Young-diagram inequalities for the SU(4) three-leg ladder

For each n ∈ ℤ, the sites aₙ, bₙ and cₙ have four states (colours), P swaps two sites, and

H = Σₙ [4 [P(aₙ, aₙ₊₁) + P(bₙ, bₙ₊₁) + P(cₙ, cₙ₊₁)] + P(aₙ, bₙ) + P(bₙ, cₙ)].

Bound the ground-state energy per cell, e, in exact rationals.

Bounds are rounded outwards (lower ones down, upper ones up), but values after ≈ are rounded to the nearest. The gap and percentages come from the printed bounds.

Averaged over n, let x = ⟨P(aₙ, aₙ₊₁) + P(cₙ, cₙ₊₁)⟩/2, y = ⟨P(bₙ, bₙ₊₁)⟩ and z = ⟨P(aₙ, bₙ) + P(bₙ, cₙ)⟩/2, so that e = 8x + 4y + 2z. A block here is two groups of sites, with one coupling inside each and one between them. The sum P(A) of all swaps in a group equals Σ(column − row) over the boxes of its Young diagram, which has at most four rows and is written by row lengths. The swaps across are P(A; B) = P(A ∪ B) − P(A) − P(B), and α⊗β → γ gives the diagrams of A, B and A ∪ B. A block's lowest level, averaged over its images under the lattice's symmetries, is a linear inequality on the means, and a linear program combines these.

Single bonds give x ≥ −1, y ≥ −1 and z ≥ −1, so e ≥ −8 − 4 − 2 = −14. Such blocks of three or four gain nothing in x, y and z alone.

Blocks of five sites:
- P(b₁, a₂, c₂, b₃; b₂) is least for [211]⊗[1] → [2111], at −5 + 2 = −3, so y + z ≥ −3/2 (the last optimum had −2).
Then e = 8x + 2y + 2(y + z) ≥ −8 − 2 − 3 = −13. An optimal point is x = −1, y = −1, z = −1/2. Such blocks of six gain nothing in x, y and z alone.

Bring in the uncoupled p = ⟨P(aₙ, bₙ₊₁) + P(bₙ, aₙ₊₁) + P(bₙ, cₙ₊₁) + P(cₙ, bₙ₊₁)⟩/4 and q = ⟨P(aₙ, aₙ₊₂) + P(cₙ, cₙ₊₂)⟩/2, which must cancel in the end:
- 2P(b₁, a₂, a₃; a₁, b₂) − P(a₁, b₂) is least for [111]⊗[2] → [2111], at 2(−5 + 3 − 1) − 1 = −7, tied with [21]⊗[11] → [2111] and [21]⊗[2] → [221], so 2x + 2y + 4z + p + 2q ≥ −7.
- 3P(a₁, b₂, a₃; a₂) − P(a₁, b₂, a₃) is least for [111]⊗[1] → [1111], at 3(−6 + 3) − (−3) = −6, tied with [21]⊗[1] → [211] and [3]⊗[1] → [31], so 6x + 3z − 2p − q ≥ −6.
- 2P(a₁, a₃; a₂) − P(a₁, a₃) is least for [11]⊗[1] → [111], at 2(−3 + 1) − (−1) = −3, tied with [2]⊗[1] → [21], so 4x − q ≥ −3.
Then e = 4x + (4/11)(2x + 2y + 4z + p + 2q) + (2/11)(6x + 3z − 2p − q) + (6/11)(4x − q) + (36/11)y ≥ −4 − 28/11 − 12/11 − 18/11 − 36/11 = −138/11 ≈ −12.5455. An optimal point is x = −1, y = −1, z = −3/11, p = 1/11, q = −1.

All two-group blocks of up to six among seven consecutive sites (ordered a₁, b₁, c₁, a₂, …), with 10 unknowns, stay at −138/11. The uncoupled p and q were picked with hindsight, by trying subsets of the means in this program's certificate.

From above, take products of antisymmetrized blocks. A swap is −1 inside one, and between blocks its mean is the chance of equal colours. Periods of 1, 2, 3 and 4 cells were searched.
- Single sites, repeated every two cells: give colour 1 to a₁, c₁, b₂ and colour 2 to b₁, a₂, c₂. Then x = 0, y = 0 and z = 0, so e ≤ 0.
- Pairs, repeated every four cells: antisymmetrize a₁a₂ in colours {1, 2}, b₁b₂ in colours {3, 4}, c₁c₂ in colours {1, 2}, a₃a₄ in colours {3, 4}, b₃b₄ in colours {1, 2} and c₃c₄ in colours {3, 4}. Then x = (−4×1 + 4×0)/8 = −1/2, y = (−2×1 + 2×0)/4 = −1/2 and z = 0, so e ≤ −6.
- Up to four sites, repeated every three cells: antisymmetrize a₁a₂a₃ in colours {1, 2, 3}, b₁b₂b₃ in colours {1, 2, 4} and c₁c₂c₃ in colours {1, 2, 3}. Then x = (−4×1 + 2×1/3)/6 = −5/9, y = (−2×1 + 1/3)/3 = −5/9 and z = 2/9, so e ≤ −56/9 ≈ −6.2222.

Numerically, weighted clusters of 8 sites certify e ≥ −12.123 (0.8 s for the best cluster tried), and a matrix-product state of bond dimension 32 certifies e ≤ −8.351 (17 s). The gap between the rational bounds −138/11 and −56/9 is 6.32, about 53% of the best upper bound's depth below the infinite-temperature energy of 3.5.

The matrix-product state has x = −0.691, y = −0.711, z = 0.009, p = 0.250 and q = −0.111 (uncertified).

With coupling J on the z bonds, e = 8x + 4y + 2Jz. Leaving out the uncoupled pairs, the inequalities above give:

J | optimal x, y, z | e ≥
0 to 2 | −1, −1, −1/2 | −12 − J
2 to 16 | −1, −1/2, −1 | −10 − 2J